A one-dimensional complex A₄B₂ with contact forces

The real line holds four bosons A of mass 9 and charge −1 and two bosons B of mass 2 and charge 2. H = Σpᵢ²/2mᵢ + Σgᵢⱼδ(xᵢ − xⱼ) over 15 pairs (ħ = 1), with the charges' products g(AA) = 1, g(AB) = −2 and g(BB) = 4. Is A₄B₂ stable, and where is the bottom E of its spectrum?

Decimal bounds are rounded outwards (lower ones down, upper ones up). Percentages come from the printed bounds.

A pair of reduced mass μ has the cusp exp(−κ|x|), with κ = −μg: κ(AA) = −1 × 9/2 = −9/2, κ(AB) = 2 × 18/11 = 36/11 and κ(BB) = −4 × 1 = −4. So AB is bound at −½ × 36/11 × 2 = −36/11.

Hall–Post: the internal kinetic energy is the sum of the pairs' relative ones with weights (mᵢ + mⱼ)/40, and each weight divides that pair's energy. Dropping the AA and BB repulsion leaves E ≥ −8 × (36/11)/(11/40) = −11520/121 ≥ −95.2067.

Barta: E is at least the least Hψ/ψ of any positive ψ. The product ψ of the 15 cusps cancels every δ, and decays in each gap at the rate a = Σκ of the pairs spanning it. With vᵢ = −∂ᵢ ln ψ/mᵢ, the nine orderings up to reflection have
ordering | a | v | Hψ/ψ = −Σ½mv²
AAAABB | −153/22, −54/11, 135/22, 288/11, 100/11 | 17/22, −5/22, −27/22, −49/22, 94/11, 50/11 | −30421/242
AAABAB | −153/22, −54/11, 135/22, −97/22, 100/11 | 17/22, −5/22, −27/22, 58/11, −3/2, 50/11 | −16525/242
AAABBA | −153/22, −54/11, 135/22, −97/22, −153/22 | 17/22, −5/22, −27/22, 58/11, 14/11, −17/22 | −10117/242
AABAAB | −153/22, −54/11, −98/11, −97/22, 100/11 | 17/22, −5/22, 2, −1/2, −3/2, 50/11 | −9397/242
AABABA | −153/22, −54/11, −98/11, −97/22, −153/22 | 17/22, −5/22, 2, −1/2, 14/11, −17/22 | −2989/242
AABBAA | −153/22, −54/11, −98/11, −54/11, −153/22 | 17/22, −5/22, 2, −2, 5/22, −17/22 | −3349/242
ABAAAB | −153/22, −97/22, −98/11, −97/22, 100/11 | 17/22, −14/11, 1/2, −1/2, −3/2, 50/11 | −9037/242
ABAABA | −153/22, −97/22, −98/11, −97/22, −153/22 | 17/22, −14/11, 1/2, −1/2, 14/11, −17/22 | −239/22
BAAAAB | 100/11, −97/22, −98/11, −97/22, 100/11 | −50/11, 3/2, 1/2, −1/2, −3/2, 50/11 | −15445/242
The least value, in AAAABB, proves E ≥ −30421/242 ≥ −125.7067. The rate between A₂B and A₂B is −98/11, so ψ is not normalizable and is no trial state.

The v need not be a gradient. Squaring ∂ᵢ + mᵢvᵢ proves E ≥ −max Σ½mv² whenever the separation speeds of two neighbours, before and after their exchange, add up to at least −2g: −2 for AA, 4 for AB and −8 for BB. The optimum rounds to this, with v reversed and negated in mirror images.
ordering | v | Σ½mv²
AAAABB | 0, 0, −0.03, −1.03, 4.41, 0.41 | 24.3943
AAABAB | 0, −0.39, −1.39, 2.11, 0.67, 2.92 | 24.37745
AAABBA | 0, −0.31, −1.31, 3.29, −0.71, 1.04 | 24.3503
AABAAB | −0.37, −1.37, 0.45, 0.95, −0.05, 3.3 | 24.2271
AABABA | −0.55, −1.55, 0.8, 0.2, 0.89, 1.54 | 24.4568
AABBAA | −0.31, −1.31, 2, −2, 1.31, 0.31 | 24.3098
ABAAAB | −1.14, −1, 1.18, 0.18, −0.67, 3.01 | 24.33995
ABAABA | −1.47, −1.15, 0.5, −0.5, 1.15, 1.47 | 24.3431
BAAAAB | −3.16, 0.7, 0, 0, −0.7, 3.16 | 24.3812
In ABAAAB, for instance, AB has 0.14 + 3.86 = 4 with BAAAAB, BA has 2.18 + 1.82 = 4 with AABAAB, AA has 2 × (−1) = −2, AA has 2 × (−0.85) = −1.7 and AB has 3.68 + 0.32 = 4 with ABAABA. Hence E ≥ −24.4568.

For an upper bound, let the rate in a gap depend freely on the two groups that it separates: a = 4.4 for A–A₃B₂, 6.9 for B–A₄B, 8.9 for A₂–A₂B₂, 6.2 for AB–A₃B, 18.6 for B₂–A₄, 13.7 for A₃–AB₂ and 5.7 for A₂B–A₂B.
ordering | probability | v | Σ½mv² | contacts Σga
AAAABB | 0.0189 | −22/45, −0.5, −8/15, −49/90, 5.85, 3.45 | 50.94 | 4.4 + 8.9 + 13.7 − 37.2 + 27.6 = 17.4
AAABAB | 0.0567 | −22/45, −0.5, −8/15, 3.75, −7/90, 3.45 | 29.47 | 4.4 + 8.9 − 27.4 − 12.4 − 13.8 = −40.3
AAABBA | 0.0889 | −22/45, −0.5, −8/15, 3.75, 0.9, 22/45 | 19.43 | 4.4 + 8.9 − 27.4 + 24.8 − 8.8 = 1.9
AABAAB | 0.1362 | −22/45, −0.5, 1.6, −1/18, −7/90, 3.45 | 16.70 | 4.4 − 17.8 − 11.4 + 6.2 − 13.8 = −32.4
AABABA | 0.2136 | −22/45, −0.5, 1.6, −1/18, 0.9, 22/45 | 6.660 | 4.4 − 17.8 − 11.4 − 12.4 − 8.8 = −46
AABBAA | 0.0744 | −22/45, −0.5, 1.6, −1.6, 0.5, 22/45 | 9.521 | 4.4 − 17.8 + 22.8 − 17.8 + 4.4 = −4
ABAAAB | 0.1956 | −22/45, −0.9, 1/18, −1/18, −7/90, 3.45 | 13.84 | −8.8 − 12.4 + 5.7 + 6.2 − 13.8 = −23.1
ABAABA | 0.1533 | −22/45, −0.9, 1/18, −1/18, 0.9, 22/45 | 3.799 | −8.8 − 12.4 + 5.7 − 12.4 − 8.8 = −36.7
BAAAAB | 0.0624 | −3.45, 7/90, 1/18, −1/18, −7/90, 3.45 | 23.89 | −13.8 + 6.2 + 5.7 + 6.2 − 13.8 = −9.5
The unrounded entries give E ≤ −13.5169, and sums of 3, 8 and 24 such functions, which lack in–out correlation between identical particles, give −13.7836, −14.3307 and −14.6832 (1.4 s).

Against E ≤ −14.6832, relative gaps are 548% for Hall–Post, 756% for Barta and 66% for the unrounded v, whose bound is −24.3515 (30 ms). Dropping the AA repulsion lowers that to −35.034. Dropping the BB repulsion lowers that to −33.775.

The same bound on the fragments gives thresholds of at least −17.7468 for A + A₃B₂, at least −15.4564 for A₂B + A₂B, at least −15.3513 for B + A₄B, at least −15.0547 for AB + A₃B, at least −11.1536 for A₂ + A₂B₂, at least −4.8696 for A₃ + AB₂ and 0 for B₂ + A₄. The upper bound is not below the value for A + A₃B₂, so stability is left open.